Bazley against Temple for masses 3, 1 and 50 and charges −3/4, −1 and 4

In the 3D continuum (ħ = 1), three particles with masses 3, 1 and 50 and charges −3/4, −1 and 4 have
H = p₁²/6 + p₂²/2 + p₃²/100 + 3/(4r₁₂) − 3/r₁₃ − 4/r₂₃.
E is the bottom of the spectrum at zero total momentum.

Final and intermediate bounds are rounded outwards (lower ones down, upper ones up), with the masses around a fixed centre rounded up. Gaps come from the printed bounds.

1. Bazley's projection. Since p₃² = (p₁ + p₂)² = p₁²/2 − p₂² + 2((1/2)p₁ + p₂)², the kinetic energy is at least that of masses 2.92 and 1.03 around a fixed centre. Without 3/(4r₁₂) the ground state is exp(−8.76r₁₃ − 4.12r₂₃), at −13.14 − 8.24 = −21.38, and the next level is 6.18 higher. That alone gives E ≥ −21.38. The bare ground state has ⟨r₁₂⟩ = 3/17.52 + 3/8.24 − (3·8.76² + 7·8.76·4.12 + 3·4.12²)/(2·12.88³) ≤ 0.4105, so by Cauchy–Schwarz 3/(4r₁₂) is at least (3/4)/0.4105 times its projector. That lifts this one state and leaves the next level where it is.
E ≥ −21.38 + min((3/4)/0.4105, 6.18) ≥ −19.553. It also shows that H's second level is at least −15.2.

2. Unscreened exponents. For ψ = exp(−8.49r₁₃ − 3.92r₂₃),
Hψ/ψ = −20.571015 − 0.0002/r₁₃ − 0.0016/r₂₃ + 3/(4r₁₂) − 0.665616·cos θ, with θ the angle at 3.
1/r₁₃ has mean and standard deviation 8.49, and 1/r₂₃ has 3.92; cos θ has mean 0 and variance 1/3. These are independent. Particle 2's cloud has the potential 1/r − (3.92 + 1/r)e^(−7.84r), and ⟨1/r₁₂²⟩ = ∫k dk/((1 + k²/288.3204)(1 + k²/61.4656))².
⟨1/r₁₂⟩ = 8.49·3.92·(8.49² + 3·8.49·3.92 + 3.92²)/12.41³ ≈ 3.261298
⟨1/r₁₂²⟩ = 2·33.2808²·87.4465/56.7137² − 8·33.2808⁴·ln(8.49/3.92)/56.7137³ ≈ 18.64770, so Var(1/r₁₂) ≈ 8.0116
⟨1/(r₁₂r₁₃)⟩ = 8.49²·3.92·16.33/12.41² ≈ 29.96016, so their covariance is about 2.2717
⟨1/(r₁₂r₂₃)⟩ = 3.92²·8.49·20.9/12.41² ≈ 17.70445, so their covariance is about 4.9202
⟨cos θ/r₁₂⟩ = 33.2808²/12.41³ ≈ 0.57952
H's mean is −20.571015 − 0.0002·8.49 − 0.0016·3.92 + (3/4)·3.261298, between −18.134 and −18.133, so E ≤ −18.133. Its variance, about (0.0002·8.49)² + (0.0016·3.92)² + 0.665616²/3 + (9/16)·8.0116 − 0.0003·2.2717 − 0.0024·4.9202 − 0.998424·0.57952, is at most 4.064.
Temple's inequality, mean − variance/(second level − mean), gives E ≥ −18.134 − 4.064/(18.133 − 15.2) ≥ −19.520.

3. Screened exponents. For ψ = exp(−8.3r₁₃ − 3.4r₂₃),
Hψ/ψ = −108397/6000 − 101/(1500r₁₃) − 0.532/r₂₃ + 3/(4r₁₂) − 0.5644·cos θ.
1/r₁₃ has mean and standard deviation 8.3, and 1/r₂₃ has 3.4.
⟨1/r₁₂⟩ = 8.3·3.4·(8.3² + 3·8.3·3.4 + 3.4²)/11.7³ ≈ 2.909195
⟨1/r₁₂²⟩ = 2·28.22²·80.45/57.33² − 8·28.22⁴·ln(8.3/3.4)/57.33³ ≈ 14.95484, so Var(1/r₁₂) ≈ 6.4914
⟨1/(r₁₂r₁₃)⟩ = 8.3²·3.4·15.1/11.7² ≈ 25.83690, so their covariance is about 1.6906
⟨1/(r₁₂r₂₃)⟩ = 3.4²·8.3·20/11.7² ≈ 14.01826, so their covariance is about 4.1270
⟨cos θ/r₁₂⟩ = 28.22²/11.7³ ≈ 0.49723
H's mean is −108397/6000 − (101/1500)·8.3 − 0.532·3.4 + (3/4)·2.909195, between −18.252 and −18.251, so E ≤ −18.251. Its variance, about ((101/1500)·8.3)² + (0.532·3.4)² + 0.5644²/3 + (9/16)·6.4914 − 0.101·1.6906 − 0.798·4.1270 − 0.8466·0.49723, is at most 3.457.
Temple's inequality gives E ≥ −18.252 − 3.457/(18.251 − 15.2) ≥ −19.386.

4. Retuned exponents, aimed at Temple's bound. For ψ = exp(−8.43r₁₃ − 3.64r₂₃),
Hψ/ψ = −19.312095 − 0.0214/r₁₃ − 0.2872/r₂₃ + 3/(4r₁₂) − 0.613704·cos θ.
1/r₁₃ has mean and standard deviation 8.43, and 1/r₂₃ has 3.64.
⟨1/r₁₂⟩ = 8.43·3.64·(8.43² + 3·8.43·3.64 + 3.64²)/12.07³ ≈ 3.077741
⟨1/r₁₂²⟩ = 2·30.6852²·84.3145/57.8153² − 8·30.6852⁴·ln(8.43/3.64)/57.8153³ ≈ 16.67925, so Var(1/r₁₂) ≈ 7.2068
⟨1/(r₁₂r₁₃)⟩ = 8.43²·3.64·15.71/12.07² ≈ 27.89447, so their covariance is about 1.9491
⟨1/(r₁₂r₂₃)⟩ = 3.64²·8.43·20.5/12.07² ≈ 15.71700, so their covariance is about 4.5140
⟨cos θ/r₁₂⟩ = 30.6852²/12.07³ ≈ 0.53547
H's mean is −19.312095 − 0.0214·8.43 − 0.2872·3.64 + (3/4)·3.077741, between −18.230 and −18.229, so E ≤ −18.229. Its variance, about (0.0214·8.43)² + (0.2872·3.64)² + 0.613704²/3 + (9/16)·7.2068 − 0.0321·1.9491 − 0.4308·4.5140 − 0.920556·0.53547, is at most 2.805.
Temple's inequality gives E ≥ −18.230 − 2.805/(18.229 − 15.2) ≥ −19.157.

Result: −19.157 ≤ E ≤ −18.251. Relative to the trial state's total binding, 18.251, the gaps are 17.1% (no repulsion), 7.1% (Bazley), 7.0% (Temple, unscreened exponents), 6.2% (Temple, screened exponents) and 5.0% (Temple, retuned exponents). A large basis gives −18.275 (uncertified), 0.882 above the lower bound and 0.024 below the upper. By Eckart's inequality, the ground state's weight in exp(−8.3r₁₃ − 3.4r₂₃) is at least (18.251 − 15.2)/(19.157 − 15.2) ≥ 0.77.

Second case. Three particles with masses 3, 1 and 50 and charges −1, −1 and 6 have
H = p₁²/6 + p₂²/2 + p₃²/100 + 1/r₁₂ − 6/r₁₃ − 6/r₂₃.

1. Bazley's projection. Since p₃² = (p₁ + p₂)² = 2p₁²/3 − 2p₂² + 3((1/3)p₁ + p₂)², the kinetic energy is at least that of masses 2.89 and 1.05 around a fixed centre. Without 1/r₁₂ the ground state is exp(−17.34r₁₃ − 6.3r₂₃), at −52.02 − 18.9 = −70.92, and the next level is 14.175 higher. That alone gives E ≥ −70.92. The bare ground state has ⟨r₁₂⟩ = 3/34.68 + 3/12.6 − (3·17.34² + 7·17.34·6.3 + 3·6.3²)/(2·23.64³) ≤ 0.2571, so by Cauchy–Schwarz 1/r₁₂ is at least 1/0.2571 times its projector.
E ≥ −70.92 + min(1/0.2571, 14.175) ≥ −67.031. It also shows that H's second level is at least −56.745.

2. Unscreened exponents. For ψ = exp(−17r₁₃ − 5.88r₂₃),
Hψ/ψ = −6439651/93750 + 1/(150r₁₃) − 0.0024/r₂₃ + 1/r₁₂ − 1.9992·cos θ, with θ the angle at 3.
1/r₁₃ has mean and standard deviation 17, and 1/r₂₃ has 5.88; cos θ has mean 0 and variance 1/3. These are independent. Particle 2's cloud has the potential 1/r − (5.88 + 1/r)e^(−11.76r), and ⟨1/r₁₂²⟩ = ∫k dk/((1 + k²/1156)(1 + k²/138.2976))².
⟨1/r₁₂⟩ = 17·5.88·(17² + 3·17·5.88 + 5.88²)/22.88³ ≈ 5.203108
⟨1/r₁₂²⟩ = 2·99.96²·323.5744/254.4256² − 8·99.96⁴·ln(17/5.88)/254.4256³ ≈ 48.40611, so Var(1/r₁₂) ≈ 21.334
⟨1/(r₁₂r₁₃)⟩ = 17²·5.88·28.76/22.88² ≈ 93.35810, so their covariance is about 4.9053
⟨1/(r₁₂r₂₃)⟩ = 5.88²·17·39.88/22.88² ≈ 44.77614, so their covariance is about 14.182
⟨cos θ/r₁₂⟩ = 99.96²/22.88³ ≈ 0.83423
H's mean is −6439651/93750 + (1/150)·17 − 0.0024·5.88 + 5.203108, between −63.388 and −63.387, so E ≤ −63.387. Its variance, about ((1/150)·17)² + (0.0024·5.88)² + 1.9992²/3 + 21.334 + (1/75)·4.9053 − 0.0048·14.182 − 3.9984·0.83423, is at most 19.35.
Temple's inequality, mean − variance/(second level − mean), gives E ≥ −63.388 − 19.35/(63.387 − 56.745) ≥ −66.302.

3. Screened exponents. For ψ = exp(−17r₁₃ − 5.1r₂₃),
Hψ/ψ = −1929653/30000 + 1/(150r₁₃) − 0.798/r₂₃ + 1/r₁₂ − 1.734·cos θ.
1/r₁₃ has mean and standard deviation 17, and 1/r₂₃ has 5.1.
⟨1/r₁₂⟩ = 17·5.1·(17² + 3·17·5.1 + 5.1²)/22.1³ ≈ 4.619481
⟨1/r₁₂²⟩ = 2·86.7²·315.01/262.99² − 8·86.7⁴·ln(17/5.1)/262.99³ ≈ 38.55191, so Var(1/r₁₂) ≈ 17.212
⟨1/(r₁₂r₁₃)⟩ = 17²·5.1·27.2/22.1² ≈ 82.08284, so their covariance is about 3.5517
⟨1/(r₁₂r₂₃)⟩ = 5.1²·17·39.1/22.1² ≈ 35.39822, so their covariance is about 11.839
⟨cos θ/r₁₂⟩ = 86.7²/22.1³ ≈ 0.69640
H's mean is −1929653/30000 + (1/150)·17 − 0.798·5.1 + 4.619481, between −63.659 and −63.658, so E ≤ −63.658. Its variance, about ((1/150)·17)² + (0.798·5.1)² + 1.734²/3 + 17.212 + (1/75)·3.5517 − 1.596·11.839 − 3.468·0.69640, is at most 13.53.
Temple's inequality gives E ≥ −63.659 − 13.53/(63.658 − 56.745) ≥ −65.617.

4. Retuned exponents, aimed at Temple's bound. For ψ = exp(−16.94r₁₃ − 5.4r₂₃),
Hψ/ψ = −49176377/750000 − 109/(7500r₁₃) − 0.492/r₂₃ + 1/r₁₂ − 1.82952·cos θ.
1/r₁₃ has mean and standard deviation 16.94, and 1/r₂₃ has 5.4.
⟨1/r₁₂⟩ = 16.94·5.4·(16.94² + 3·16.94·5.4 + 5.4²)/22.34³ ≈ 4.84524
⟨1/r₁₂²⟩ = 2·91.476²·316.1236/257.8036² − 8·91.476⁴·ln(16.94/5.4)/257.8036³ ≈ 42.2249, so Var(1/r₁₂) ≈ 18.749
⟨1/(r₁₂r₁₃)⟩ = 16.94²·5.4·27.74/22.34² ≈ 86.1312, so their covariance is about 4.0528
⟨1/(r₁₂r₂₃)⟩ = 5.4²·16.94·39.28/22.34² ≈ 38.8782, so their covariance is about 12.714
⟨cos θ/r₁₂⟩ = 91.476²/22.34³ ≈ 0.75052
H's mean is −49176377/750000 − (109/7500)·16.94 − 0.492·5.4 + 4.84524, between −63.627 and −63.626, so E ≤ −63.626. Its variance, about ((109/7500)·16.94)² + (0.492·5.4)² + 1.82952²/3 + 18.749 − (109/3750)·4.0528 − 0.984·12.714 − 3.65904·0.75052, is at most 11.61.
Temple's inequality gives E ≥ −63.627 − 11.61/(63.626 − 56.745) ≥ −65.315.

Result: −65.315 ≤ E ≤ −63.658. Relative to the trial state's total binding, 63.658, the gaps are 11.4% (no repulsion), 5.3% (Bazley), 4.2% (Temple, unscreened exponents), 3.1% (Temple, screened exponents) and 2.6% (Temple, retuned exponents). A large basis gives −63.688 (uncertified). By Eckart's inequality, the ground state's weight in exp(−17r₁₃ − 5.1r₂₃) is at least (63.658 − 56.745)/(65.315 − 56.745) ≥ 0.80.